Quantum bond vibrations in a C₁₈H₁₆⁺ skeleton with one six-membered ring and one eight-membered ring

In a Su–Schrieffer–Heeger model without Coulomb terms, 17 π electrons in all, each of spin ½, move on 18 carbon atoms, bonded along 1–2–3–4–5–6–7–8–9–10–5, 6–16–17–18, 7–11–12–13–14–15–16. The one-electron matrix h has −t on each of the 19 bonds, and each t is the coordinate of its own untruncated oscillator, with the potential (t − 1)²/κ and the quantum ω. In units of an unstrained bond's hopping, κ = 0.6 and ω = 0.1. Enclose the ground energy E, counted from the free oscillators' zero-point energy.

Bounds are rounded outwards (lower ones down, upper ones up), and both terms of a bond's energy are rounded so as to lower it. The tables' gaps come from the printed numbers.

At t = 1, det(x + h) = x¹⁸ − 19x¹⁶ + 147x¹⁴ − 603x¹² + 1424x¹⁰ − 1959x⁸ + 1505x⁶ − 572x⁴ + 78x² − 1. The occupied Hückel levels are −2.401, −1.880, −1.744, −1.611, −1.313, −1.124, −0.906, −0.494, −0.119, the last singly, which before rounding give −23.064. A Lewis structure that doubles 1–2, 3–4, 5–10, 6–16, 7–11, 8–9, 12–13, 14–15, at t = 1.6, gives E ≤ −8·2.6 = −20.8.

At any geometry the electrons' energy is at least −tr|X| − μ, with X = h − μ, and tr|X| ≤ tr(A + XA⁻¹X)/2 for every matrix A > 0. That is quadratic in the t's, so H lies above a set of softened harmonic oscillators. For μ = 0 and a diagonal A, each atom adds −A/2. A bond gains −ct², with c the mean of 1/A on its two atoms, and its ground energy is −c/(1 − κc) + (ω/2)(√(1 − κc) − 1).
A = 2.1, as in McClelland's bound, gives E ≥ −18·1.05 − 19(0.6667 + 0.0078) = −31.7155. Better, take A = 1.5 on the two atoms with one bond, 2 on the twelve atoms with two bonds and 2.4 on the four atoms with three bonds:
two bonds of type 1–2: c = 7/12, 1 − κc = 13/20, energy −0.8975 − 0.0097
eight bonds of type 2–2: c = 1/2, 1 − κc = 7/10, energy −0.7143 − 0.0082
six bonds of type 2–3: c = 11/24, 1 − κc = 29/40, energy −0.6322 − 0.0075
three bonds of type 3–3: c = 5/12, 1 − κc = 3/4, energy −0.5556 − 0.0067
So E ≥ −(2·1.5 + 12·2 + 4·2.4)/2 − 2·0.9072 − 8·0.7225 − 6·0.6397 − 3·0.5623 = −31.4195.

From above, relaxing the bonds to t = 1 + κp, with p the bond order, moves the levels to −3.19, −2.57, −2.38, −2.23, −1.79, −1.56, −1.33, −0.81, −0.25, at an elastic cost of 4.459. From the unrounded levels, that determinant gives E ≤ −27.483, and mixing in states with one phonon and one electron–hole pair gives E ≤ −27.539 (40 ms). The tables give upper minus lower bound relative to the upper bound's gain over Hückel, here 4.475. The choice A = |X|, with μ at the Fermi level, makes the inequality exact at one geometry, but here μ lies on the half-filled level, so |X| is singular. The first two rows are worked above, and the last bound is a separate certificate with a full matrix A.
A | E ≥ | gap
a number | −31.7155 | 93%
by number of bonds | −31.4195 | 87%
optimized (30 ms) | −27.917 | 8.4%

The optimized A leaves frequencies of 0.31 to 0.86 times ω. Against the determinant it loses 0.434, 31% of that in the potential's minimum and 69% in zero-point energy, while the phonon admixture gains 0.056. Uncertified:
bonds | relaxed t | mean t in the lower bound
1–2 | 1.55 | 1.54
2–3, 4–5 | 1.24 | 1.25
3–4 | 1.50 | 1.49
5–6 | 1.35 | 1.33
5–10 | 1.36 | 1.36
6–7 | 1.31 | 1.30
6–16, 7–11 | 1.25 | 1.26
7–8, 15–16 | 1.38 | 1.37
8–9 | 1.39 | 1.39
9–10 | 1.40 | 1.40
11–12 | 1.45 | 1.43
12–13 | 1.31 | 1.32
13–14 | 1.41 | 1.39
14–15 | 1.34 | 1.35
16–17 | 1.26 | 1.25
17–18 | 1.53 | 1.53

one change | range of relaxed t | E ≥, optimized A | E ≤ | gap
ω = 0.03 | as above | −27.694 | −27.500 | 4.4%
ω = 0.3 | as above | −28.458 | −27.635 | 18%
ω = 0.5 | as above | −28.939 | −27.715 | 26%
ω = 1 | as above | −30.021 | −27.871 | 45%
κ = 0.1 | 1.04 to 1.09 | −23.915 | −23.807 | 15%
κ = 0.2 | 1.09 to 1.18 | −24.724 | −24.551 | 12%
κ = 0.3 | 1.13 to 1.27 | −25.525 | −25.296 | 10%
κ = 1.2 | 1.40 to 2.13 | −32.728 | −32.065 | 7.4%
κ = 1.5 | 1.46 to 2.42 | −35.165 | −34.346 | 7.3%